Raising a lower bound with batches of operators: 7 electrons in 6 orbitals of SeO⁺ at 2.25 Å

SeO⁺, with its nuclei 2.25 Å apart along z. We keep 7 electrons in 6 localized ROHF/def2-SVP orbitals of the doublet, and freeze the other 34. Filled in the mean field: 1 = s(Se), 2 = pz(O), 3 = py(Se). Half filled: 4 = px(Se). Empty: 5 = py(O), 6 = pz(Se).

Let a_p and b_p remove an up and a down electron from orbital p, and E_pq = a_p†a_q + b_p†b_q. Then H = Σ h_pq E_pq + ½ Σ (pq|rs) (E_pq E_rs − δ_qr E_ps) is defined by these rounded integrals, with h_pq = h_qp and (pq|rs) = (qp|rs) = (rs|pq). Any others are set to zero. That can drop small repulsion integrals, apart from their mean field, which we add to h. With that and the rounding, this H is only a model of the active space. Energies are in millihartree.
h11 = −3322, h22 = −2874, h33 = −2773, h44 = −2782, h55 = −2749, h66 = −2748, h12 = 97, h16 = −124, h26 = 86, h35 = −12
(11|11) = 501, (11|22) = 250, (11|33) = 437, (11|44) = 454, (11|55) = 232, (11|66) = 421, (22|22) = 719, (22|33) = 259, (22|44) = 243, (22|55) = 666, (22|66) = 339, (33|33) = 425, (33|44) = 388, (33|55) = 252, (33|66) = 371, (44|44) = 453, (44|55) = 229, (44|66) = 378, (55|55) = 761, (55|66) = 315, (66|66) = 411
(12|12) = 9, (13|13) = 95, (14|14) = 101, (15|15) = 5, (16|16) = 84, (23|23) = 5, (24|24) = 3, (25|25) = 36, (26|26) = 72, (34|34) = 25, (35|35) = 32, (36|36) = 23, (45|45) = 2, (46|46) = 24, (56|56) = 8
(11|12) = −3, (11|16) = −8, (11|26) = −63, (11|35) = −49, (22|12) = −3, (22|16) = 61, (22|26) = 141, (22|35) = 85, (33|12) = −6, (33|16) = 11, (33|26) = −44, (33|35) = −41, (44|12) = −5, (44|16) = 5, (44|26) = −51, (44|35) = −38, (55|16) = 51, (55|26) = 136, (55|35) = 106, (66|12) = −8, (66|16) = 10, (66|26) = −26, (66|35) = −14
(12|16) = −25, (12|26) = 8, (13|15) = −22, (13|23) = −2, (13|25) = −3, (13|36) = 8, (14|46) = 6, (15|25) = 2, (16|26) = 5, (16|35) = 12, (23|25) = 7, (23|36) = −8, (23|56) = 4, (24|46) = −7, (25|36) = 2, (25|56) = 11, (26|35) = 37, (34|45) = −6, (36|56) = −3

E₀ is the lowest energy of this finite-basis H for 7 electrons with total spin 1/2. ⟨H⟩ is linear in the moments γ_pq = ⟨E_pq⟩ and Γ(pq|rs) = ⟨E_pq E_rs⟩ − δ_qr γ_ps, the spin-free one- and two-electron reduced density matrices (RDMs). As H is real, we can take the state to be real, with γ_pq = γ_qp and Γ(pq|rs) = Γ(rs|pq) = Γ(qp|sr). Minimizing ⟨H⟩ over all values of the moments that meet a chosen set of necessary conditions is a semidefinite program, and gives a lower bound (the variational 2-RDM method, or bootstrap).

Our operators are the excitations E_pq, the triplet excitations M_pq = √6 b_p†a_q, the singlet pairs S_pq = b_q a_p + b_p a_q, the triplet pairs T_pq = √6 a_q a_p, the hole pairs S† and T†, and c_p = √2 a_p and c†. The square roots only clear fractions. Averaging a state over all directions of its spin leaves γ and Γ unchanged, so we always do so, for trial states too. Then γ and Γ determine the averages of our operators' products.

The N-representability conditions that we impose are:
- Sum rules, two for the number of electrons and one for the total spin: Σ γ_pp = 7, Σ_r Γ(pq|rr) = 6γ_pq and Σ Γ(pq|qp) = −12.
- Box bounds: 0 ≤ γ_pp ≤ 2, 0 ≤ Γ(pp|qq) ≤ 4, and any other γ is within ±1 and Γ within ±2.
- ⟨A†A⟩ ≥ 0 for each single operator A above.
- The square O†O has ⟨O†O⟩ ≥ 0 for every real combination O of the operators in a chosen basis, so that their moment matrix ⟨A†B⟩ is positive semidefinite. It has a block for each type of operator, and the constant 1 counts as type E. Complete blocks give the P (S, T), Q (S†, T†) and G (E, M) conditions.

This H is small enough to diagonalize, so we do that first. To make a trial state, we take the main kets of the exact lowest state, and optimize and round their amplitudes. This trial state, which we don't normalize, gives an upper bound. In its kets, pq creates the singlet pair a_p†b_q† + a_q†b_p†, pp creates a_p†b_p†, and a lone p creates a_p†.
ψ = 50|11 26 35 4⟩ − 48|11 22 35 4⟩ − 31|11 22 33 4⟩ − 23|11 22 34 5⟩ + 19|11 26 33 4⟩ + 17|11 26 34 5⟩ + 14|11 25 36 4⟩ + 11|11 35 46 2⟩ + 10|11 22 55 4⟩ − 8|11 26 55 4⟩ + 7|11 33 46 2⟩ − 5|11 55 66 4⟩ + 4|11 33 66 4⟩ − 4|11 45 66 3⟩ + 4|16 22 35 4⟩ + 3|11 35 66 4⟩ − 3|11 46 55 2⟩ + 2|16 22 33 4⟩ + 2|16 22 34 5⟩
Its energy is U ≈ −13638.415. The orbitals hold 1.99, 1.42, 1.13, 1.00, 0.87 and 0.58 electrons, each rounded separately. By the gap we mean U minus the lower bound, and by a gain or loss a rise or fall of the lower bound. We also solve with complete blocks beforehand, and use that bound and E₀ to judge our progress and decide when to stop.

We start from the 44 operators that come nearest to annihilating ψ, and add 13 by a quick search that, after each solve, takes the candidate with the highest estimated gain per operator. That gives this basis:
Block E: 1, E12, E13, E14, E15, E16, E22, E25, E26, E34, E35, E36, E43, E44, E46, E55, E61, E62
Block M: M11, M12, M13, M14, M15, M16, M22, M26
Block S: S22, S26, S33, S34, S36, S44, S46, S55, S66
Block S†: all but S23†, S24†, S26†, S36†, S45†, S46†, S55†, S56† and S66†
Block T: T26, T35, T56
Block T†: T12†, T13†, T14†, T15†, T16†, T26†
Block c†: c1†
The bound is then −14181.

For a large molecule, one solve for each operator is too slow, so here we add batches of up to 5. A candidate is an operator or small group that would give its block a negative eigenvalue at the minimizer, and its square is that of the lowest eigenvector. In each round we shortlist up to 80 candidates, by cheap estimates that use ψ. Choices are made before rounding, and ties or very near ties are broken arbitrarily. Gains, losses and computed bounds follow from the rounded gaps, so a very small gain or loss shows as zero. Moments, matrix entries, weights and other diagnostics are each rounded from unrounded values, so they can disagree in the last digits, or show as zero when small. Numbers are computed in floating point unless they are called proved. Proved bounds are rounded outwards, and the windows between them come from the printed numbers. By the minimizer we mean the optimal moments, taken near their analytic centre if they aren't unique.

If a square averages to −v at the minimizer, forcing it up to zero should raise the bound by about kv²/2, where k is its stiffness. A new operator often gains more than that, since it allows other squares too. One extra solve gives the stiffness of every square: 1/k = gᵀ(∇²Φ)⁻¹g, where g is the gradient of that average with respect to the independent moments, and Φ = −μ Σ log det is the interior-point solver's barrier, summed over the blocks and scalar inequalities, at the central path's point with μ = gap/200.

Candidates can overlap, if they push the minimizer the same way. With C_ij = g_iᵀ(∇²Φ)⁻¹g_j, the overlap of two is C_ij/√(C_ii C_jj), and a batch's joint estimate is the maximum of w·v − wᵀCw/2 over weights w ≥ 0. We fill batches in several ways: by violation per operator, by estimate per operator, by whatever adds most to the joint estimate per operator, and by estimate within each of the two most promising blocks, if that gives a full batch that is new. To offset the factors √6, we divide the violations in blocks M, T and T† by 3 before comparing them. We then solve again for each batch and keep the best. The gains of single candidates and pairs are shown only for comparison, and the pairs are mostly those with the lowest and highest overlaps.

The dual solution is a certificate: it writes ⟨H⟩ as the bound plus nonnegative terms, such as weighted squares. A term's slack is its value in ψ, so the slacks add up to the gap and show where the bound, or ψ, falls short. In a tight certificate, an operator's square can therefore have a large weight only if the operator nearly annihilates ψ. A certificate's split into squares isn't unique, so squares that we quote in different places can come from different splits.

Round 1. The gap is 543.
Slack in each block or other part of the certificate, leaving out any that rounds to zero: box bounds 288, single operators 100, E 104, M 8, S 18, S† 18, T 3, T† 4.
The off-diagonal moments that lower the minimizer's energy most, relative to ψ, are Γ(22|35) = −1.63 (0.41 in ψ; coefficient 170 in ⟨H⟩, counting every term with this moment), Γ(35|55) = −1.10 (−0.16 in ψ; coefficient 212 in ⟨H⟩), Γ(26|55) = −1.11 (−0.45 in ψ; coefficient 272 in ⟨H⟩) and Γ(26|33) = 0.39 (−0.60 in ψ; coefficient −88 in ⟨H⟩).
The candidates in any of the batches:
add | lowest eigenvector of the enlarged matrix | eigenvalue −v | eigenvector's square in ψ | k | kv²/2 | gain
E54 | 0.8 E54 − 0.6 E34 + … | −1.6 | 0.66 | 47 | 60 | 22
M33 | 0.7 M33 − 0.5 M16 + 0.4 M26 + 0.3 M12 + … | −8.4 | 1.1 | 3.3 | 116 | 64
M35 | 0.7 M35 − 0.6 M22 − 0.4 M26 + 0.08 M12 + … | −5.4 | 0.73 | 9.2 | 134 | 45
M44 | 0.7 M44 − 0.6 M16 + 0.5 M26 − 0.05 M22 + … | −4.7 | 1.2 | 10 | 110 | 45
M53 | 0.7 M53 − 0.5 M22 − 0.5 M26 + 0.03 M12 + … | −6.8 | 0.91 | 3.6 | 83 | 46
M55 | 0.8 M26 − 0.6 M55 + 0.08 M22 + 0.03 M12 + … | −4.2 | 0.76 | 17 | 150 | 48
S13 | 0.7 S36 + 0.7 S13 | −3.6 | 0.51 | 3.6 | 23 | 8
S35 | 0.6 S35 − 0.6 S66 + 0.4 S55 − 0.2 S44 + … | −3.9 | 0.41 | 5.3 | 40 | 32
S23† | 0.7 S23† + 0.6 S25† − 0.4 S13† + … | −3.5 | 0.18 | 15 | 92 | 45
S36† | 0.7 S13† + 0.7 S36† + 0.2 S25† − 0.03 S15† | −3.8 | 0.18 | 3.8 | 27 | 15
S45† | 0.7 S34† − 0.7 S45† | −2.2 | 0.51 | 29 | 70 | 23
S46† | 0.8 S14† + 0.6 S46† | −1.8 | 0.23 | 43 | 70 | 25
S55† | 0.7 S55† + 0.5 S11† + 0.5 S12† + 0.1 S33† + … | −5.9 | 0.22 | 2.7 | 47 | 36
S56† | 0.7 S25† + 0.7 S56† + 0.03 S15† + … | −2.4 | 0.70 | 73 | 210 | 51
S66† | 0.6 S66† − 0.5 S16† − 0.5 S35† + 0.2 S33† + … | −4.9 | 0.84 | 1.7 | 20 | 34
Some pairs of them:
one | other | overlap | gain from both
M33 | S56† | 0.02 | 113
M35 | S56† | −0.08 | 98
S13 | S36† | 0.98 | 15
S13 | S66† | 0.88 | 59
The batches:
filled by | candidates | sum of estimates | joint estimate | gain
most violated | S55†; S66†; S35; S36†; S13 | 157 | 114 | 123
highest estimates | S56†; M55; M35; M33; M44 | 720 | 608 | 251
best joint estimate | S56†; M35; M33; M44; E54 | 630 | 648 | 239
block M only | M55; M35; M33; M44; M53 | 593 | 591 | 261
block S† only | S56†; S23†; S45†; S46†; S55† | 489 | 490 | 193
We keep M33, M35, M44, M53 and M55. The new certificate has M44 in the square of M11 − 0.62 M26 − 0.54 M33 + 0.53 M16 − 0.4 M44 + …, with weight 14, and its cross terms with M44 supply all of the coefficient 12 of Γ(14|46) in ⟨H⟩.

Round 2. The gap is 282.4.
Terms with most slack, taking at most one from each block: the square of E55 + 0.84 E22 + 0.53 E35 − 1.57 + … with weight 171 has 60; the square of M35 − 0.96 M55 + 0.94 M26 − 0.66 M53 + … with weight 6.8 has 30.
The candidates in any of the batches:
add | eigenvector | −v | in ψ | k | kv²/2 | gain
E51 | 0.7 E51 + 0.5 E15 + 0.5 E25 + 0.03 E13 + … | −2.5 | 0.52 | 16 | 50 | 16.4
E52 | 0.7 E52 + 0.5 E15 − 0.5 E13 + 0.2 E25 + … | −2.7 | 0.28 | 15 | 55 | 26.7
E53 | 0.6 E26 + 0.6 E53 + 0.4 E22 + 0.3 E55 + … | −1.0 | 0.79 | 84 | 42 | 88.1
E56 | 0.7 E36 − 0.7 E56 + 0.1 E25 − 0.05 E13 + … | −1.9 | 0.27 | 26 | 47 | 12.6
E65 | 0.8 E36 − 0.6 E65 + 0.1 E15 + 0.06 E13 + … | −1.6 | 0.38 | 27 | 35 | 11.7
M66 | 0.7 M66 − 0.5 M16 + 0.3 M53 + 0.3 M35 + … | −7.9 | 0.87 | 1.9 | 59 | 29.4
S12 | 0.7 S55 + 0.7 S12 + 0.2 S22 + 0.07 S44 + … | −3.0 | 0.76 | 3.8 | 17 | 8.5
S16 | 0.7 S16 + 0.7 S66 + 0.2 S44 + 0.1 S33 + … | −3.4 | 0.34 | 3.8 | 22 | 12.8
S35 | 0.7 S66 − 0.6 S35 + 0.3 S44 − 0.2 S55 + … | −3.3 | 0.45 | 8.0 | 44 | 23.0
S26† | 0.6 S26† − 0.6 S11† − 0.3 S22† − 0.3 S44† + … | −0.87 | 0.42 | 37 | 14 | 15.4
S36† | 0.8 S13† − 0.6 S36† + 0.1 S15† + 0.04 S25† | −0.66 | 0.10 | 25 | 5.4 | 8.9
S55† | 0.7 S55† + 0.5 S12† + 0.5 S11† + 0.2 S22† + … | −5.7 | 0.28 | 4.3 | 70 | 33.0
S56† | 0.7 S25† + 0.6 S56† − 0.4 S15† + 0.08 S13† | −0.24 | 0.57 | 75 | 2.2 | 2.5
S66† | 0.6 S66† + 0.5 S16† − 0.5 S35† + 0.2 S44† + … | −4.1 | 1.0 | 5.4 | 45 | 37.6
T35† | 0.7 T35† − 0.7 T12† + 0.05 T16† + … | −3.8 | 0.22 | 4.0 | 29 | 12.8
Some pairs of them:
one | other | overlap | gain from both
E51 | S55† | 0.95 | 33.2
E65 | S35 | 0.85 | 23.2
E65 | S26† | 0.02 | 26.6
S36† | S56† | −0.25 | 26.7
The batches:
filled by | candidates | sum of estimates | joint estimate | gain
most violated | S55†; S66†; S16; S35; S12 | 198 | 135 | 77.2
highest estimates | S55†; M66; E52; E51; S66† | 279 | 148 | 104.8
best joint estimate | S55†; M66; S35; T35†; E53 | 244 | 232 | 171.4
block E only | E52; E51; E56; E53; E65 | 229 | 171 | 148.9
block S† only | S55†; S66†; S26†; S36†; S56† | 136.6 | 134 | 118.8
We keep E53, M66, S35, S55† and T35†.

Round 3. The gap is 111.0.
Slack by part: single operators 21, E 37, M 37, S 4, S† 6, T† 6.
Terms with most slack: the square of E16 + 0.6 E22 − 0.59 E12 − 1.2 + … with weight 122 has 23; the square of T34† with weight 12 has 20.
The candidates in any of the batches:
add | eigenvector | −v | in ψ | k | kv²/2 | gain
E11 | 0.6 E55 − 0.4 E44 − 0.4 E11 + 0.4 E35 + … | −0.086 | 0.088 | 720 | 2.7 | 5.8
E21 | 0.8 E16 − 0.4 E21 + 0.3 E61 − 0.2 E12 + … | −0.15 | 0.12 | 460 | 5.2 | 10.0
E33 | 0.6 E33 − 0.4 E22 + 0.4 E44 − 0.4 E55 + … | −1.0 | 0.04 | 140 | 70 | 34.1
E64 | 0.7 E46 + 0.6 E64 − 0.3 E14 | −0.31 | 0.18 | 82 | 3.9 | 4.6
E66 | 0.6 E44 − 0.5 E66 − 0.3 E35 − 0.2 E55 + … | −0.75 | 0.090 | 80 | 23 | 42.2
S11 | 0.6 S26 − 0.5 S44 − 0.4 S66 − 0.2 S11 + … | −0.13 | 0.20 | 370 | 3.1 | 3.4
S12 | 0.6 S26 + 0.5 S22 + 0.4 S33 + 0.2 S12 + … | −0.049 | 0.048 | 490 | 0.6 | 1.6
S23 | S36 − 0.3 S23 | −0.093 | 0.23 | 68 | 0.3 | 0.3
S25, S56 | 0.7 S56 + 0.7 S25 − 0.08 S36 | −0.88 | 0.058 | 110 | 43 | 17.9
S26† | 0.7 S11† − 0.6 S26† + 0.3 S44† + 0.3 S22† + … | −0.46 | 0.34 | 50 | 5.3 | 7.6
S56† | 0.8 S25† + 0.6 S56† + 0.2 S15† + 0.09 S13† | −0.49 | 0.54 | 79 | 9.5 | 8.2
S66† | 0.6 S11† + 0.5 S44† + 0.4 S66† + 0.4 S22† + … | −0.34 | 0.17 | 140 | 8.1 | 13.3
Some pairs of them:
one | other | overlap | gain from both
E21 | S26† | 0.64 | 11.7
E21 | S56† | −0.22 | 19.5
E66 | S25, S56 | 0.09 | 52.2
S25, S56 | S56† | 0.78 | 19.2
The batches:
filled by | candidates | sum of estimates | joint estimate | gain
most violated | E33; E66; S56†; S26†; S66† | 115.9 | 101 | 69.2
highest estimates | E33; E66; S25, S56; S56† | 145.5 | 91 | 55.0
best joint estimate | E33; S66†; E21; S25, S56 | 126.3 | 131 | 68.5
block E only | E33; E66; E21; E64; E11 | 104.8 | 90 | 53.7
block S only | S25, S56; S11; S12; S23 | 47.0 | 45 | 25.0
We keep E33, E66, S26†, S56† and S66†. The sum E33 + E55 counts the electrons in py(Se) and py(O) together, and that number fluctuates much less than its parts: its variance is 0 in ψ, against 0.15 for E33 alone. The new certificate has E33 in the square of E33 + 0.94 E12 + 0.9 E55 − 2.12 + …, with weight 19.

Round 4. The gap is 41.8.
Slack by part: single operators 0.8, E 11.6, M 20.0, S 1.3, S† 6.1, T† 2.0.
Off the diagonal, the energy is lowered most by Γ(11|35) = 0.81 (0.52 in ψ; coefficient −98 in ⟨H⟩), Γ(26|35) = −0.57 (−0.28 in ψ; coefficient 74 in ⟨H⟩), Γ(35|44) = 0.45 (0.26 in ψ; coefficient −76 in ⟨H⟩) and Γ(26|55) = −0.50 (−0.45 in ψ; coefficient 272 in ⟨H⟩).
The candidates in any of the batches:
add | eigenvector | −v | in ψ | k | kv²/2 | gain
E32, E52, E56 | 0.6 E56 + 0.6 E52 + 0.4 E32 − 0.2 E36 + … | −0.52 | 0.066 | 71 | 10 | 13.8
E45 | 0.9 E43 − 0.5 E45 + … | −0.25 | 0.053 | 80 | 2.5 | 2.4
E65 | 0.8 E25 + 0.4 E36 + 0.3 E65 + 0.2 E13 + … | −0.069 | 0.13 | 300 | 0.7 | 1.6
S12 | 0.7 S26 + 0.6 S22 + 0.3 S55 + 0.1 S12 + … | −0.020 | 0.019 | 2400 | 0.5 | 0.6
S24 | S46 − 0.2 S24 | −0.034 | 0.089 | 200 | 0.1 | 0.3
S25, S56 | 0.6 S56 + 0.6 S25 − 0.5 S36 | −0.55 | 0.035 | 35 | 5.3 | 9.7
S45 | 0.9 S34 − 0.5 S45 | −0.26 | 0.064 | 80 | 2.7 | 2.3
S23† | 0.7 S25† + 0.6 S23† + 0.4 S56† − 0.1 S13† + … | −0.40 | 0.18 | 84 | 6.7 | 7.9
Some pairs of them:
one | other | overlap | gain from both
E32, E52, E56 | E45 | −0.26 | 16.9
E45 | S45 | 0.82 | 2.4
S25, S56 | S23† | 0.66 | 11.7
The batches:
filled by | candidates | sum of estimates | joint estimate | gain
most violated | S23†; S25, S56; S45; E45 | 17.2 | 11 | 14.3
highest estimates | S23†; E32, E52, E56; S45 | 19.4 | 19 | 17.7
best joint estimate | S23†; S45; E32, E52, E56 | 19.4 | 19 | 17.7
block E only | E32, E52, E56; E45; E65 | 13.2 | 16 | 17.2
block S only | S45; S25, S56; S12; S24 | 8.6 | 12 | 13.1
We keep E32, E52, E56, S45 and S23†. The new certificate has E32 in the square of E52 + 0.88 E56 + 0.53 E32 + 0.5 E25 + …, with weight 17, and its cross terms with E32 supply 8.9 of the coefficient 14 of Γ(23|25) in ⟨H⟩.

Round 5. The gap is 24.08.
Terms with most slack: the square of M11 + 0.97 M16 − 0.76 M26 + 0.64 M22 + … with weight 9.4 has 4.5; the square of E22 + 0.93 E55 + 0.62 E26 − 1.67 + … with weight 213 has 3.4; the square of S11† − 0.82 S16† + 0.29 S12† + 0.25 S33† + … with weight 75 has 1.6.
Off the diagonal, the energy is lowered most by Γ(11|35) = 0.73 (0.52 in ψ; coefficient −98 in ⟨H⟩), Γ(26|55) = −0.53 (−0.45 in ψ; coefficient 272 in ⟨H⟩) and Γ(26|35) = −0.44 (−0.28 in ψ; coefficient 74 in ⟨H⟩).
The candidates in any of the batches:
add | eigenvector | −v | in ψ | k | kv²/2 | gain
E24, E64 | 0.7 E64 − 0.7 E24 + 0.1 E14 + … | −0.19 | 0.051 | 45 | 0.81 | 1.08
E45 | 0.9 E43 − 0.4 E45 − 0.2 E34 | −0.012 | 0.020 | 290 | 0.02 | 0.06
M21 | 0.9 M11 − 0.3 M12 − 0.2 M26 − 0.1 M21 + … | −0.022 | 0.022 | 860 | 0.21 | 0.58
M32, M36, M56 | 0.6 M36 + 0.6 M56 + 0.5 M32 − 0.03 M13 + … | −0.35 | 0.33 | 10 | 0.61 | 0.65
M62 | 0.6 M26 − 0.5 M62 − 0.4 M66 + 0.3 M35 + … | −0.088 | 0.14 | 61 | 0.24 | 0.79
S25, S56 | 0.6 S36 − 0.6 S25 − 0.5 S56 | −0.21 | 0.038 | 38 | 0.84 | 1.49
S36† | 0.6 S23† − 0.6 S36† + 0.5 S25† + 0.1 S56† + … | −0.27 | 0.029 | 42 | 1.5 | 2.60
Some pairs of them:
one | other | overlap | gain from both
E45 | S36† | −0.21 | 2.87
M32, M36, M56 | M62 | −0.42 | 2.79
M32, M36, M56 | S25, S56 | 0.75 | 1.49
M32, M36, M56 | S36† | 0.73 | 2.60
The batches:
filled by | candidates | sum of estimates | joint estimate | gain
most violated | S36†; S25, S56; E24, E64 | 3.15 | 2.8 | 3.96
highest estimates | S36†; S25, S56; E24, E64 | 3.15 | 2.8 | 3.96
best joint estimate | S36†; E24, E64; M62; E45 | 2.57 | 4.1 | 6.53
block M only | M62; M32, M36, M56; M21 | 1.06 | 1.7 | 3.45
We keep E24, E45, E64, M62 and S36†. To see why E43 and E45 go together, note that E43|11 26 33 4⟩ = E45|11 26 35 4⟩. These kets have amplitudes 19 and 50 in ψ, so they cancel in E43 − 0.38 E45. Its square averages to 0.018 in ψ, against 0.15 for E43 alone. The new certificate has E45 in the square of E43 − 0.4 E45 − 0.25 E34, with weight 15, and its cross terms with E45 supply all of the coefficient −12 of Γ(34|45) in ⟨H⟩.

Round 6. The gap is 17.55.
Terms with most slack: the square of M12 − 0.61 M22 + 0.61 M26 + 0.51 M62 + … with weight 8.6 has 2.9; the square of E55 + 0.99 E22 + 0.53 E26 − 1.96 + … with weight 247 has 2.4.
Off the diagonal, the energy is lowered most by Γ(11|35) = 0.66 (0.52 in ψ; coefficient −98 in ⟨H⟩), Γ(26|35) = −0.47 (−0.28 in ψ; coefficient 74 in ⟨H⟩) and Γ(26|55) = −0.479 (−0.452 in ψ; coefficient 272 in ⟨H⟩).
The candidates in any of the batches:
add | eigenvector | −v | in ψ | k | kv²/2 | gain
E51 | 0.5 E36 − 0.5 E52 − 0.4 E56 − 0.1 E51 + … | −0.012 | 0.019 | 2900 | 0.21 | 0.40
E63 | 0.5 E36 + 0.5 E56 − 0.4 E25 + 0.2 E63 + … | −0.026 | 0.12 | 260 | 0.09 | 0.20
M21 | 0.9 M11 − 0.3 M12 − 0.2 M21 − 0.06 M26 + … | −0.025 | 0.016 | 1400 | 0.44 | 0.61
M25 | M15 − 0.2 M25 + … | −0.024 | 0.0075 | 780 | 0.22 | 0.23
M31 | M15 + 0.07 M31 + … | −0.0082 | 0.018 | 670 | 0.02 | 0.02
M61 | 0.5 M62 − 0.4 M11 − 0.4 M22 + 0.09 M61 + … | −0.026 | 0.14 | 480 | 0.16 | 0.32
M63 | M15 + 0.2 M13 − 0.06 M63 | −0.0074 | 0.0095 | 820 | 0.02 | 0.02
S11 | 0.6 S66 + 0.4 S55 + 0.4 S26 + 0.021 S11 + … | −0.0017 | 0.023 | 810 | <0.01 | 0.02
S12 | 0.5 S26 + 0.5 S55 + 0.5 S22 + 0.1 S12 + … | −0.015 | 0.021 | 1400 | 0.16 | 0.21
S16 | 0.7 S66 + 0.4 S44 + 0.4 S22 − 0.05 S16 + … | −0.0016 | 0.026 | 450 | <0.01 | 0.02
S25, S56 | 0.6 S36 − 0.6 S25 − 0.6 S56 | −0.092 | 0.034 | 110 | 0.47 | 0.38
S24†, S46† | 0.7 S46† − 0.7 S24† − 0.2 S14† | −0.044 | 0.050 | 130 | 0.13 | 0.55
Some pairs of them:
one | other | overlap | gain from both
E63 | S25, S56 | 0.18 | 0.60
M61 | S25, S56 | −0.11 | 0.69
S11 | S12 | 0.76 | 0.24
S11 | S16 | 0.93 | 0.04
The batches:
filled by | candidates | sum of estimates | joint estimate | gain
most violated | S25, S56; E63; S24†, S46† | 0.69 | 0.53 | 0.94
highest estimates | M21; S25, S56; M25; E51 | 1.34 | 1.3 | 1.40
best joint estimate | M21; S25, S56; M61; M25 | 1.29 | 1.4 | 1.53
block M only | M21; M25; M61; M31; M63 | 0.86 | 0.72 | 1.24
block S only | S25, S56; S12; S11; S16 | 0.63 | 0.70 | 0.72
We keep M21, M25, M61, S25 and S56. The new certificate has M61 in the square of M12 + 0.59 M11 − 0.33 M62 − 0.09 M61 + …, with weight 27, and its cross terms with M61 supply −3.4 of the coefficient −16 of Γ(12|66) in ⟨H⟩.

Round 7. The gap is 16.02.
The candidates in any of the batches:
add | eigenvector | −v | in ψ | k | kv²/2 | gain
E21 | 0.7 E22 + 0.4 E26 − 0.4 E33 + 0.1 E21 + … | −0.0045 | 0.011 | 24000 | 0.24 | 1.46
E23, E65 | 0.6 E25 − 0.5 E36 − 0.3 E56 − 0.3 E32 + … | −0.023 | 0.15 | 150 | 0.04 | 0.16
E51 | 0.6 E52 − 0.5 E36 + 0.5 E56 + 0.1 E51 + … | −0.011 | 0.022 | 2900 | 0.18 | 0.30
E54 | E34 − 0.1 E54 + … | −0.024 | 0.011 | 330 | 0.10 | 0.23
E63 | 0.6 E25 + 0.5 E15 − 0.4 E56 − 0.2 E63 + … | −0.018 | 0.085 | 330 | 0.05 | 0.21
E65 | 0.7 E25 − 0.5 E36 − 0.4 E13 − 0.1 E65 + … | −0.010 | 0.067 | 400 | 0.02 | 0.10
S12 | 0.5 S55 + 0.5 S66 + 0.5 S26 + 0.09 S12 + … | −0.011 | 0.016 | 1600 | 0.10 | 0.16
S24† | S14† − 0.1 S24† | −0.0066 | 0.0015 | 5400 | 0.12 | 0.35
S45† | S34† − 0.1 S45† | −0.023 | 0.011 | 580 | 0.15 | 0.28
Some pairs of them:
one | other | overlap | gain from both
E23, E65 | E54 | 0.08 | 0.36
E23, E65 | E63 | 0.68 | 0.30
E63 | E65 | 0.65 | 0.28
E63 | S45† | −0.06 | 0.47
The batches:
filled by | candidates | sum of estimates | joint estimate | gain
most violated | E54; S45†; E63; E23, E65 | 0.34 | 0.22 | 0.58
highest estimates | E21; E51; S45†; S24†; S12 | 0.79 | 0.65 | 2.16
best joint estimate | E21; S45†; E51; S24†; S12 | 0.79 | 0.65 | 2.16
block E only | E21; E51; E54; E63; E65 | 0.59 | 0.47 | 2.04
We keep E21, E51, S12, S24† and S45†. The new certificate has E51 in the square of E52 + 0.89 E56 − 0.78 E36 + 0.13 E51 + …, with weight 11, and its cross terms with E51 supply 2.9 of the coefficient 4 of Γ(15|52) in ⟨H⟩.

With 35 operators added, the bound is −13652.28 and the gap is 13.86. We stop here, because little is left to gain in this way.

To judge what completing one block would gain, we can add up kv²/2 over the negative eigenvectors that it would have at the last minimizer:
block | lowest eigenvalue | Σ kv²/2 | gain
E | −0.024 | 0.13 | 0.44
M | −0.027 | 0.04 | 0.22
S | −0.0078 | 0.02 | 0.08
S† | −0.0045 | <0.01 | 0.00
T | 0.0089 | 0 | 0.00
T† | −0.020 | 0.03 | 0.13
Completing every block, which gives all of P, Q and G, would leave a gap of 13.20. Adding the T1 and T2 conditions as well, ⟨O†O + OO†⟩ ≥ 0 for every cubic O, would leave 3.46.

Call an orbital full if it holds over 1.5 electrons in ψ, empty if under 0.5, and otherwise half-full. This is what the bound loses when a whole class of operators is taken out of the basis, leaving aside the constant and any linear operators:
block | takes electrons from | puts them into | operators | loss
E | half-full | full | 5 | 9.08
E | full | half-full | 3 | 3.42
E | half-full | half-full | 20 | 1803
M | full | full | 1 | 0.80
M | half-full | full | 5 | 2.60
M | full | half-full | 2 | 0.49
M | half-full | half-full | 10 | 9.17
S | full, half-full | – | 1 | 0.07
S | half-full, half-full | – | 13 | 2.10
S† | – | full, full | 1 | 402
S† | – | full, half-full | 5 | 2.64
S† | – | half-full, half-full | 14 | 411
T | half-full, half-full | – | 3 | 0.00
T† | – | full, half-full | 5 | 0.05
T† | – | half-full, half-full | 2 | 0.09

The sum-of-squares certificate for the conditions that we chose, rounded to rational numbers and verified in exact arithmetic, proves E₀ ≥ −13652.28. These are some of its main squares:
weight | operator | slack
274 | E55 + 0.83 E22 + 0.48 E26 − 1.87 + … | 1.1
107 | S11† + 0.24 S44† + 0.22 S33† − 0.19 S16† + … | 0.8
59 | M12 − 0.24 M26 + 0.22 M11 + 0.2 M16 + … | 1.1
24 | E22 − 0.84 E12 − 0.64 E33 − 0.47 E44 + … | 0.2
11 | E52 + 0.91 E56 − 0.72 E36 + 0.51 E32 + … | 0.8
4.5 | M62 + 0.78 M66 − 0.68 M22 − 0.49 M35 + … | 2.3
Note that E55|11 26 35 4⟩ = |11 26 35 4⟩. So this ket of ψ is annihilated by E55 − 1. Its square averages to 0.17 in ψ, against 0.92 for E55 alone.
Since S11† puts an electron into the nearly full s(Se), it nearly annihilates ψ, and its square averages to about 0 there.
Since M12 puts an electron into the nearly full s(Se), it nearly annihilates ψ, and its square averages to only 0.016 there.

With the trial state, we have proved −13652.28 ≤ E₀ ≤ −13638.41, a window of 13.87. Our earlier diagonalization gave E₀ ≈ −13639.95, so the lower bound is off by 12.33 and the upper by 1.54.